The vertical singlet–triplet gap of 1,3,4-thiadiazole, by partitioning

1,3,4-Thiadiazole, C₂H₂N₂S, is the planar ring S–CH–N–N–CH, numbered 1 to 5 in that order. The ring atoms lie on a circle in the yz plane, with z pointing from its centre to S1 and numbers increasing from +z towards +y, and outside bonds are radial. Its bonds, and their symmetric copies, are S1–C2 = 1.73, C2–N3 = 1.31, N3–N4 = 1.34 and C–H = 1.09 Å. Ĥ is the Coulomb Hamiltonian of 6 π electrons (38 more are frozen) in 5 orbitals: π₁² π₂² π₃² of Hartree–Fock (RHF) in cc-pVDZ, and the 2 virtual π combinations closest to the STO-3G space. Its rounded integrals define a finite-basis problem, not the continuum one. Energies are in mEh, with totals counted from E(RHF) = −583.271 Eh. The Fock levels are π₁ −598 (25% each on N3 and N4), π₂ −404 (68% on S1), π₃ −392 (33% each on C2 and C5), π₄ 179 (33% each on C2 and C5) and π₅ 290 (33% each on N3 and N4). Percentages are uncertified weights of orbitals on atoms and, below, of vectors in excitations i → a of the RHF determinant (only the largest are listed). The active orbitals are then relaxed to minimize the mean energy of the two states below (CASSCF), and keep their names.

Bound G = E(triplet) − E(singlet) between the lowest states of each spin in these orbitals (labels in C₂v), from growing sets of perturbatively selected configurations. Bounds are rounded outwards. Widths are taken from the printed bounds; other table entries, intermediate steps and diagnostics use unrounded values.

As an exception, the bounds on G come from the printed bounds on the two energies. The Ritz bound U is rounded up.

Each set starts from the heaviest configuration in its spin's lowest state, as found by an untimed diagonalization. The kept configurations give a Ritz bound U, with residual r. Replacing Ĥ's block among the others by anything smaller gives a lower bound, as a small Schur complement. Two choices are a flat floor q, and a scaled diagonal U + κ(D − U), with D each configuration's mean energy. The best q and κ are found from that whole block, and proved by Cholesky factorizations. For small r, the scaled bound is usually about U − e₂/κ, where e₂ = Σr²/(D − U) is the second-order correction.

The singlet (28 ¹A₁ states) starts from RHF's occupations. Its largest second-order terms are 11.7 (π₃² → π₄²), 11.1 (π₁ π₃ → π₄ π₅) and 9.32 (π₃² → π₅²). With a residual norm of 209.90 and q = 198, the flat bound is 100.50 − √(97.50² + 209.90²) ≈ −131.0.
kept | ms | U | ‖r‖ | q | flat bound | e₂ | κ | scaled bound | state that limits κ
1 | 4 | 3.1 | 210 | 198 | −131.0 | 55.7 | 0.36 | −107.2 | 20% π₂ → π₄
2 | 4 | −8.4 | 199 | 202 | −129.6 | 44.9 | 0.39 | −99.7 | 35% π₂ → π₄
4 | 4 | −24.0 | 175 | 221 | −124.8 | 33.8 | 0.47 | −91.2 | 40% π₂ → π₄
6 | 5 | −32.6 | 154 | 245 | −113.3 | 23.9 | 0.54 | −78.9 | 42% π₂ → π₄
9 | 4 | −48.7 | 92.0 | 254 | −78.1 | 8.59 | 0.60 | −63.7 | 57% π₂ → π₄
13 | 4 | −54.9 | 56.0 | 424 | −62.3 | 2.16 | 0.76 | −58.0 | 23% π₂ π₃² → π₄ π₅²
With 9 kept, the scaled bound is 6.4 under the uncertified −57.329, and the flat one 21. Plain U − e₂ is no bound: with 1 kept it gives −52.6, above that −57.329.

The triplet (24 ³B₂ states) starts from π₃ → π₄. Its largest second-order terms are 25.2 (π₁ → π₅), 7.24 (π₁ π₂ → π₄ π₅) and 6.45 (π₁ π₃ → π₄²). With a residual norm of 185.98 and q = 241, the flat bound is 206.54 − √(34.46² + 185.98²) ≈ 17.
kept | ms | U | ‖r‖ | q | flat bound | e₂ | κ | scaled bound | state that limits κ
1 | 4 | 172.1 | 186 | 241 | 17.4 | 66.4 | 0.22 | 39.6 | 42% π₂ → π₅
2 | 4 | 148.7 | 169 | 280 | 31.9 | 42.8 | 0.39 | 68.0 | 46% π₂ → π₅
3 | 2 | 139.9 | 162 | 377 | 57.9 | 31.7 | 0.48 | 82.3 | 24% π₃² → π₄ π₅
5 | 3 | 130.5 | 146 | 394 | 64.5 | 23.8 | 0.55 | 90.0 | 36% π₂ π₃ → π₄²
10 | 4 | 113.8 | 85.0 | 401 | 86.5 | 9.41 | 0.59 | 96.2 | 40% π₂ π₃ → π₄²
13 | 3 | 111.1 | 77.6 | 425 | 87.2 | 7.95 | 0.67 | 96.9 | 36% π₂ π₃ → π₄²
With 10 kept, the scaled bound is 4.5 under the uncertified 100.706, and the flat one 14. Plain U − e₂ is no bound: with 1 kept it gives 105.7, above that 100.706. Ignoring the signs outside the kept 10, as Gershgorin's discs do, would cut κ from 0.59 to 0.34.

Factorizations show that no other symmetry of either spin in this space falls below its bound. Row by row, with the better lower bound, G lies in [36.5, 279.3], [76.4, 248.4], [106.3, 231.1], [122.6, 209.4], [144.9, 177.5] and [151.8, 169.1]. The last is [4.13, 4.61] eV, with a width of 11% of the uncertified |G| = 158.0 mEh. In this space the singlet is lower, as row 1 is the first to show.